Lower bounds from smaller clusters, for charges (+5, −2, −2, −1) of masses (∞, 10, 5, 1) in a plane

Four point charges move in a continuous plane, with H = Σ pᵢ²/2mᵢ + Σᵢ<ⱼ qᵢqⱼ/rᵢⱼ and ħ = 1. Particles 1 to 4 have charges +5, −2, −2, −1 and masses ∞, 10, 5, 1. E is the bottom of the spectrum. Labels such as 12 name groups of particles. Bound E by splitting H.

Bounds are rounded outwards (lower ones down, upper ones up). Gaps, and percentages of them, come from the printed numbers.

If H is split into pieces, E is at least the sum of their ground energies. An attraction −g/r with kinetic energy νk²/2, where the momentum k is conjugate to the separation, has the ground energy −2g²/ν. An isolated pair has ν = 1/mᵢ + 1/mⱼ:
attracting pairs | g | ν | energy alone
12 | 10 | 0.1 | −2000
13 | 10 | 0.2 | −1000
14 | 5 | 1 | −50

Drop the repulsions (23, 24, 34) and divide each particle's kinetic energy equally among its attractions. Rounded down, the pairs get ν₁₂ = 0.1; ν₁₃ = 0.2; ν₁₄ = 1, so E ≥ −2[100/0.1 + 100/0.2 + 25/1] = −3050.0. Letting each k mix in the other particles' momenta was found to gain under 2%.

A triple can also keep part of a repulsion. Each takes a positive part of the kinetic form, which fixes its three ν (rounded here, with their shares of the isolated values; the rest of each is spent in triples that lack that pair). Its energy is at least inf (hφ)/φ for its Hamiltonian h and any φ > 0 (Barta). Here log φ is a polynomial of 255 terms in compactified distances, and Bernstein expansions verify the infimum. With optimized shares:
123: potential −9.8/r₁₂ − 9.7/r₁₃ + 4/r₂₃, with ν₁₂ = 0.09794 (98%), ν₁₃ = 0.19215 (96%), ν₂₃ = 0.28960 (97%). Its pair 12 alone would have −1961, and the triple is above −2403.64.
124: potential −0.2/r₁₂ − 2.2/r₁₄ + 2/r₂₄, with ν₁₂ = 0.002058 (2.1%), ν₁₄ = 0.261949 (26%), ν₂₄ = 0.256407 (23%). Its pair 12 alone would have −38.87, and the triple is above −42.96.
134: potential −0.3/r₁₃ − 2.8/r₁₄ + 2/r₃₄, with ν₁₃ = 0.007842 (3.9%), ν₁₄ = 0.734359 (73%), ν₃₄ = 0.793689 (66%). Its pair 13 alone would have −22.95, and the triple is above −25.23.
So E ≥ −2403.64 − 42.96 − 25.23 ≥ −2471.9.

From above, 200 correlated Gaussians give E ≤ −2460.0, in ball arithmetic. Relative to that energy:
pieces | E ≥ | gap | seconds
pairs, equal shares | −3050.0 | 24% | –
triples | −2471.9 | 0.48% | 64
Thus −2471.9 ≤ E ≤ −2460.0, from the row for triples. Triples close 98% of the gap that pairs leave.

The rest is uncertified. The triples' own trial energies add up to −2458.5, so all of their gap could come from bounding them, and not from the splitting. With the repulsions dropped, the best triples would give about −3050. In the Gaussian state the repulsion is 464 (23), 8.30 (24) and 8.22 (34), or 81% of the pairs' gap of 590.0. Each triple's mean in that state exceeds its bound. The last column is the loss, relative to |E|, of the best splitting without that triple and its copies.
triple | mean | excess, over all copies | loss without it
123 | −2396.66 | 6.98 | 22%
124 | −39.02 | 3.94 | 0.68%
134 | −24.33 | 0.90 | 0.63%

The relaxations' optimal ⟨1/r⟩, beside the Gaussian state's:
pairs | coupling | triples' optimum | Gaussians
12 | −10 | 390 | 386
13 | −10 | 150 | 152
14 | −5 | 4.2 | 4.16
23 | +4 | 120 | 116
24 | +2 | 4.1 | 4.15
34 | +2 | 3.8 | 4.11